A one-dimensional cluster A₂BC with contact forces

The real line holds two bosons A of mass 1, one particle B of mass 1 and one particle C of mass 1. H = Σpᵢ²/2mᵢ + Σgᵢⱼδ(xᵢ − xⱼ) over six pairs (ħ = 1), where g(AA) = −3, g(AB) = −1, g(AC) = −2 and g(BC) = −2. Is A₂BC stable, and where is the bottom E of its spectrum?

Decimal bounds, including those on the margin of stability, are rounded outwards (lower ones down, upper ones up). Percentages come from the printed bounds.

A pair of reduced mass μ has the cusp exp(−κ|x|), with κ = −μg: κ(AA) = 3 × 1/2 = 3/2, κ(AB) = 1 × 1/2 = 1/2, κ(AC) = 2 × 1/2 = 1 and κ(BC) = 2 × 1/2 = 1. So A₂ is bound at −½ × 3/2 × 3 = −9/4, AB is bound at −½ × 1/2 × 1 = −1/4, AC is bound at −½ × 1 × 2 = −1 and BC is bound at −½ × 1 × 2 = −1.

Hall–Post: the internal kinetic energy is the sum of the pairs' relative ones with weights (mᵢ + mⱼ)/4, and each weight divides that pair's energy. That gives E ≥ −(9/4)/(1/2) − 2 × (1/4)/(1/2) − 2 × 1/(1/2) − 1/(1/2) = −23/2 = −11.5000.

Barta: E is at least the least Hψ/ψ of any positive ψ. The product ψ of the six cusps cancels every δ, and decays in each gap at the rate a = Σκ of the pairs spanning it. With vᵢ = −∂ᵢ ln ψ/mᵢ, the six orderings up to reflection have
ordering | a | v | Hψ/ψ = −Σ½mv² | probability
AABC | 3, 3, 3 | −3, 0, 0, 3 | −9/2 − 9/2 = −9 | 4/25
AACB | 3, 3, 2 | −3, 0, 1, 2 | −9/2 − 1/2 − 2 = −7 | 6/25
ABAC | 3, 4, 3 | −3, −1, 1, 3 | −9/2 − 1/2 − 1/2 − 9/2 = −10 | 3/25
ABCA | 3, 4, 3 | −3, −1, 1, 3 | −9/2 − 1/2 − 1/2 − 9/2 = −10 | 3/25
ACAB | 3, 4, 2 | −3, −1, 2, 2 | −9/2 − 1/2 − 2 − 2 = −9 | 9/50
BAAC | 2, 4, 3 | −2, −2, 1, 3 | −2 − 2 − 1/2 − 9/2 = −9 | 9/50
The least value, in ABAC and ABCA, proves E ≥ −10. The probabilities go as 1/Πa, and averaging gives E ≤ −219/25 = −8.7600.

The v need not be a gradient. Squaring ∂ᵢ + mᵢvᵢ proves E ≥ −max Σ½mv² whenever the separation speeds of two neighbours, before and after their exchange, add up to at least −2g: 6 for AA, 2 for AB, 4 for AC and 4 for BC. The optimum rounds to this, with v reversed and negated in mirror images.
ordering | v | Σ½mv²
AABC | −3.05, −0.05, 0.2, 2.89 | 8.84855
AACB | −3.25, −0.25, 1.1, 2.41 | 8.82155
ABAC | −2.78, −0.93, 0.82, 2.88 | 8.78005
ABCA | −2.73, −1.07, 0.93, 2.87 | 8.8498
ACAB | −3.03, −0.87, 1.78, 2.12 | 8.8003
BAAC | −2.07, −1.92, 1.08, 2.92 | 8.83205
In AACB, for instance, AA has 2 × 3 = 6, AC has 1.35 + 2.65 = 4 with ACAB and CB has 1.31 + 2.69 = 4 with AABC. Hence E ≥ −8.8498.

For an upper bound, let the rate in a gap depend freely on the two groups that it separates: a = 3 for A–ABC, 2.2 for B–A₂C, 2.9 for C–A₂B, 3.2 for A₂–BC and 4 for AB–AC.
ordering | probability | v | Σ½mv² | contacts Σga
AABC | 0.1656 | −3, −0.2, 0.3, 2.9 | 8.770 | −9 − 3.2 − 5.8 = −18
AACB | 0.2184 | −3, −0.2, 1, 2.2 | 7.440 | −9 − 6.4 − 4.4 = −19.8
ABAC | 0.1325 | −3, −1, 1.1, 2.9 | 9.810 | −3 − 4 − 5.8 = −12.8
ABCA | 0.1281 | −3, −1, 1, 3 | 10.00 | −3 − 8 − 6 = −17
ACAB | 0.1747 | −3, −1, 1.8, 2.2 | 9.040 | −6 − 8 − 2.2 = −16.2
BAAC | 0.1807 | −2.2, −1.8, 1.1, 2.9 | 8.850 | −2.2 − 12 − 5.8 = −20
The unrounded entries give E ≤ −8.7862, and sums of 3, 8 and 24 such functions, with identical particles told apart and then symmetrized, give −8.7945, −8.8009 and −8.8030 (0.95 s).

Against E ≤ −8.8030, relative gaps are 31% for Hall–Post, 14% for Barta and 0.22% for the unrounded v, whose bound is −8.8224 (80 ms). Uncertified, the optimum's multipliers (and the trial state) give probability 0.198 (0.211) to AACB, 0.184 (0.185) to BAAC and 0.177 (0.176) to ACAB, the trial state's three likeliest orderings, while ⟨δ⟩ is 1.88 (1.87) for AA, 1.27 (1.28) for AB, 1.63 (1.62) for AC and 1.48 (1.47) for BC.

The same bound on the fragments gives thresholds of at least −5.5468 for B + A₂C, −13/4 for A₂ + BC, at least −3.2198 for C + A₂B, at least −2.8728 for A + ABC and −5/4 for AB + AC. So A₂BC is stable, by at least 3.2562, or about 37% of |E|.